The one-dimensional soft-Coulomb model of [H–Li–H]⁺

Four electrons on a continuous line repel by w(r) = 1/√(r² + 1), in atomic units. Fixed nuclei of charges 1, 3 and 1 at x = −2.5, 0.5 and 2.5 attract each with v(x) = −1/√((x + 2.5)² + 1) − 3/√((x − 0.5)² + 1) − 1/√((x − 2.5)² + 1). E is the lowest singlet, and E′ the second singlet. Nuclear repulsion is not included.

Bounds, including those on v, orbital energies and Onsager's cost, are rounded outwards (lower ones down, upper ones up). Gaps and the percentage recovered come from the printed numbers.

Cutting the line at ±14 with Neumann conditions can only lower E, and v ≥ −0.369 outside. With one, two, three or four electrons out there, their repulsion dropped and the rest bounded as below, the energy is at least −6.846 − 0.369 = −7.215, −5.545 − 2 × 0.369 = −6.283, −3.151 − 3 × 0.369 = −4.258 or −4 × 0.369 = −1.476. So a lower bound for |x| < 14 holds on the whole line, up to −7.215.

At the nuclei, v(−2.5) = −1 − 3/√10 − 1/√26 = −2.145, v(0.5) = −1/√10 − 3 − 1/√5 = −3.763 and v(2.5) = −1/√26 − 3/√5 − 1 = −2.538. Inside the cuts, orbitals 1 to 5 have energies of at least −3.151, −2.301, −1.869, −1.462, −1.091. Dropping w gives E ≥ −2 × 3.151 − 2 × 2.301 = −10.904.

Onsager: w is positive definite, so the four electrons with countercharges 0.9, 1.8 and 1 at −2.5, 0.5 and 2.5 have energy ≥ 0, self-terms included. In place of their repulsion, v becomes −0.1/√((x + 2.5)² + 1) − 1.2/√((x − 0.5)² + 1), at a cost of ½(4 + 0.9² + 1.8² + 1²)w(0) + 1.8w(2) + 1.62w(3) + 0.9w(5) ≤ 6.019. The new levels inside the cuts give E ≥ −2 × 0.863 − 2 × 0.411 − 6.019 = −8.567, recovering 73% of w's effect (about 3.20).

A preliminary trial state gives E ≤ −7.69. Bazley's inequality w ≥ P[P(w + c)⁻¹P]⁻¹P − c holds for any projection P and shift c > 0. If P keeps the orbital products with energy under the cutoff −7.69 + 6c, all others stay at or above −7.69, and a finite matrix gives the bound. Projected singly, the pairs in the orbitals (1,1,2,2), even or odd under exchange, would trade means for harmonic means:
pair | number | ⟨w⟩ | 1/⟨1/(w + 0.1)⟩ − 0.1
(1,1) even | 1 | 0.779 | 0.729
(1,2) odd | 3 | 0.600 − 0.093 ≈ 0.507 | 0.464
(1,2) even | 1 | 0.600 + 0.093 ≈ 0.693 | 0.621
(2,2) even | 1 | 0.571 | 0.465
First order is about −10.904 + 0.779 + 3 × 0.507 + 0.693 + 0.571 ≈ −7.340. The cutoff −7.09 keeps 174 singlets and gives −7.713. The best trial state's main configurations in the first eight orbitals have these uncertified weights.
orbitals | energy | in that matrix's lowest state | in the best trial state
(1,1,2,2) | −2 × 3.151 − 2 × 2.301 = −10.904 | 0.5254 | 0.5218
(1,1,2,4) | −2 × 3.151 − 2.301 − 1.462 = −10.065 | 0.2478 | 0.2486
(1,1,2,3) | −2 × 3.151 − 2.301 − 1.869 = −10.472 | 0.0979 | 0.0982
(1,1,3,3) | −2 × 3.151 − 2 × 1.869 = −10.040 | 0.0657 | 0.0649
(1,2,2,3) | −3.151 − 2 × 2.301 − 1.869 = −9.622 | 0.0237 | 0.0251
(1,1,4,4) | −2 × 3.151 − 2 × 1.462 = −9.226 | 0.0123 | 0.0126
(1,1,3,5) | −2 × 3.151 − 1.869 − 1.091 = −9.262 | 0.0090 | 0.0091
all others | – | 0.0182 | 0.0197

Rayleigh–Ritz with walls at ±14 gives upper bounds, and gaps are relative to w's effect, 3.20.
c | cutoff | Neumann states | lower | upper | gap | time
0.1 | −7.09 | 174 | −7.713 | −7.700 | 0.41% | 0.16 s
0.3 | −5.89 | 556 | −7.7051 | −7.7007 | 0.14% | 0.38 s
0.5 | −4.69 | 1468 | −7.7030 | −7.7011 | 0.059% | 1.9 s
With fewer states, Neumann cuts at ±4 give −7.830 inside but only −8.609 outside, and walls there give −7.549. Neumann cuts at ±7 give −7.706 inside and −7.624 outside, and walls there give −7.700. Altogether −7.7030 ≤ E ≤ −7.7011.

The same method encloses the other state.
state | bound without w (inside the cuts) | main orbitals and weight | lower | upper | minus E
second singlet | −10.472 | (1,1,2,3), 48% | −7.3609 | −7.3565 | [0.3402, 0.3465]

Moving the three nuclei gives:
spacings | nuclear repulsion | that plus E | E′ − E
2, 1 | 3w(1) + 3w(2) + w(3) = 3.7792 | [−4.8486, −4.8430] | [0.4470, 0.4579]
2.5, 1.5 | 3w(1.5) + 3w(2.5) + w(4) = 3.0208 | [−5.1222, −5.1174] | [0.3892, 0.3988]
3, 2 | 3w(2) + 3w(3) + w(5) = 2.48644 | [−5.2166, −5.2146] | [0.3402, 0.3465]
3.5, 2.5 | 3w(2.5) + 3w(3.5) + w(6) = 2.1027 | [−5.2475, −5.2433] | [0.3065, 0.3183]
4.5, 3.5 | 3w(3.5) + 3w(4.5) + w(8) = 1.5990 | [−5.2655, −5.2583] | [0.2978, 0.3146]
The total falls at each step outwards.